Replacing the long-range repulsion in a C₁₂H₁₂ non-Kekulé diradical with one hexagon by a short-range lower bound

The molecule is C₁₂H₁₂, with the SMILES [CH2]C(=C)c1c([CH2])cccc1C=C. Its 12 carbons, numbered in that order, have one π orbital each, and the 12 bonds are 1–2–3, 4–5–6, 7–8–9–10–11–12, 2–4, 4–10 and 5–7. The Hamiltonian is H = −t Σ hᵢⱼ + U Σ nᵢ↑nᵢ↓ + Σ Vᵢⱼ(nᵢ − 1)(nⱼ − 1), where hᵢⱼ = Σσ (c†ᵢσ cⱼσ + h.c.) hops along a bond. Here t = 2.4 eV and U = 11.26 eV. The geometry is idealized as flat, with bonds of 1.4 Å, regular rings, radial bonds from the rings and 120° angles in the chains; 1–2–4–5 and 4–10–11–12 are trans. The last sum has each pair of atoms once. At r Å apart, Vᵢⱼ is Ohno's form U/√(1 + (Ur/14.4)²) rounded to 0.01 eV, which at the shortest distances gives 7.59 eV at 1.40 Å, 5.25 eV at 2.425 Å and 4.68 eV at 2.80 Å.

E₀ is the lowest energy of this finite Pariser–Parr–Pople model with 12 π electrons. How much of the repulsion can a short-range model keep, while staying below it as an operator?

Bounds are rounded outwards (lower ones down, upper ones up), and the uniform repulsion W is rounded down. Errors come from the printed numbers.

Up to one-body terms the repulsion is ½Σᵢⱼ Vᵢⱼnᵢnⱼ, with Vᵢᵢ = U. Some of its rows are:
atom 1: 11.26, 7.59, 5.25, 5.25, 3.67, 3.28, 2.87, 2.77, 3.28, 4.68, 5.25, 3.67
atom 2: 7.59, 11.26, 7.59, 7.59, 5.25, 4.68, 3.67, 3.28, 3.67, 5.25, 4.68, 3.28
atom 3: 5.25, 7.59, 11.26, 5.25, 4.68, 5.25, 3.28, 2.77, 2.87, 3.67, 3.28, 2.51
atom 4: 5.25, 7.59, 5.25, 11.26, 7.59, 5.25, 5.25, 4.68, 5.25, 7.59, 5.25, 3.67
atom 5: 3.67, 5.25, 4.68, 7.59, 11.26, 7.59, 7.59, 5.25, 4.68, 5.25, 3.67, 2.87
atom 6: 3.28, 4.68, 5.25, 5.25, 7.59, 11.26, 5.25, 3.67, 3.28, 3.67, 2.87, 2.31

Put xᵢ = nᵢ − 1, so that Σxᵢ = 0; all eigenvalues below are on such neutral vectors. If V − W is positive semidefinite on them, dropping ½x·(V − W)x can only lower the energy. This is Onsager's argument, and it leaves the repulsion W and a one-body potential. The simpler model's ground state, tried in the full H, also gives an upper bound. A uniform on-site W can be as large as V's least eigenvalue, 1.613 eV, whose charge pattern is (0.07, −0.31, 0.08, 0.53, −0.40, 0.10, 0.24, −0.23, 0.28, −0.46, 0.19, −0.09). With W = 1.61 eV, the dropped term's mean in H's numerical ground state is spread over V's eigenvectors as follows.

eigenvalue v | ⟨x²⟩ along it | ½(v − 1.61)⟨x²⟩
1.613 | 0.7791 | 0.001
2.241 | 0.5995 | 0.189
2.352 | 0.5936 | 0.220
2.891 | 0.5305 | 0.340
3.733 | 0.5204 | 0.552
4.762 | 0.2887 | 0.455
5.951 | 0.2710 | 0.588
7.560 | 0.2336 | 0.695
8.518 | 0.1389 | 0.480
15.807 | 0.0777 | 0.552
16.124 | 0.0762 | 0.553

A small semidefinite program then chooses, for each of three ranges, a W that is positive semidefinite on neutral vectors and makes that mean nearly least, and V − W ⪰ 0 is checked exactly after rounding. The longest-ranged W is not shown. The table has each entry where some W isn't 0.

atom or pair | V | W on-site | W up to one bond
1 | 11.26 | 5.44 | 5.06
2 | 11.26 | 0.42 | 4.74
3 | 11.26 | 4.72 | 3.96
4 | 11.26 | 2.02 | 3.78
5 | 11.26 | 0.81 | 3.54
6 | 11.26 | 4.06 | 5.01
7 | 11.26 | 2.45 | 4.11
8 | 11.26 | 1.85 | 5.32
9 | 11.26 | 1.84 | 4.09
10 | 11.26 | 0.77 | 3.54
11 | 11.26 | 1.51 | 4.07
12 | 11.26 | 4.49 | 6.19
1–2 | 7.59 | 0 | 1.84
2–3 | 7.59 | 0 | 1.47
2–4 | 7.59 | 0 | 1.24
4–5 | 7.59 | 0 | 1.07
4–10 | 7.59 | 0 | 0.97
5–6 | 7.59 | 0 | 1.24
5–7 | 7.59 | 0 | 0.87
7–8 | 7.59 | 0 | 1.63
8–9 | 7.59 | 0 | 1.62
9–10 | 7.59 | 0 | 0.84
10–11 | 7.59 | 0 | 1.09
11–12 | 7.59 | 0 | 1.80

Each interacting model's energy is certified by Barta's inequality in Lieb's cone of spin-reflection-positive states, in about 14 s. The best determinant found, with Sᶻ = 1, gives −23.450 eV, which is 1.377 eV above the last row's upper bound. Errors are measured from that bound, as shares of this correlation energy.

W | largest eigenvalue of V − W | dropped term's mean in H's state | Σ⟨nᵢ↑nᵢ↓⟩ in the simpler model | E₀ ≥ | E₀ ≤ | lower bound's error
none (Hartree) | 16.12 | 7.933 | degenerate | −34.512 | – | 703%
uniform on-site | 14.51 | 4.625 | 2.48 | −30.286 | −23.763 | 396%
on-site | 13.60 | 3.435 | 2.29 | −28.795 | −24.151 | 288%
up to one bond | 9.74 | 1.593 | 2.19 | −26.569 | −24.648 | 127%
up to two bonds | 8.36 | 0.937 | 2.14 | −25.837 | −24.740 | 73%
all of V | 0.00 | 0.000 | 2.05 | −24.828 | −24.827 | –

Cutting V off in the fluctuations x, while keeping the one-body potential, isn't safe. Taking U alone or U and the bonds' Vᵢⱼ as W leaves least eigenvalues of −9.65 and −11.60 eV in V − W, and gives energies of about −14.294 and −31.271 eV, the first of which is above E₀.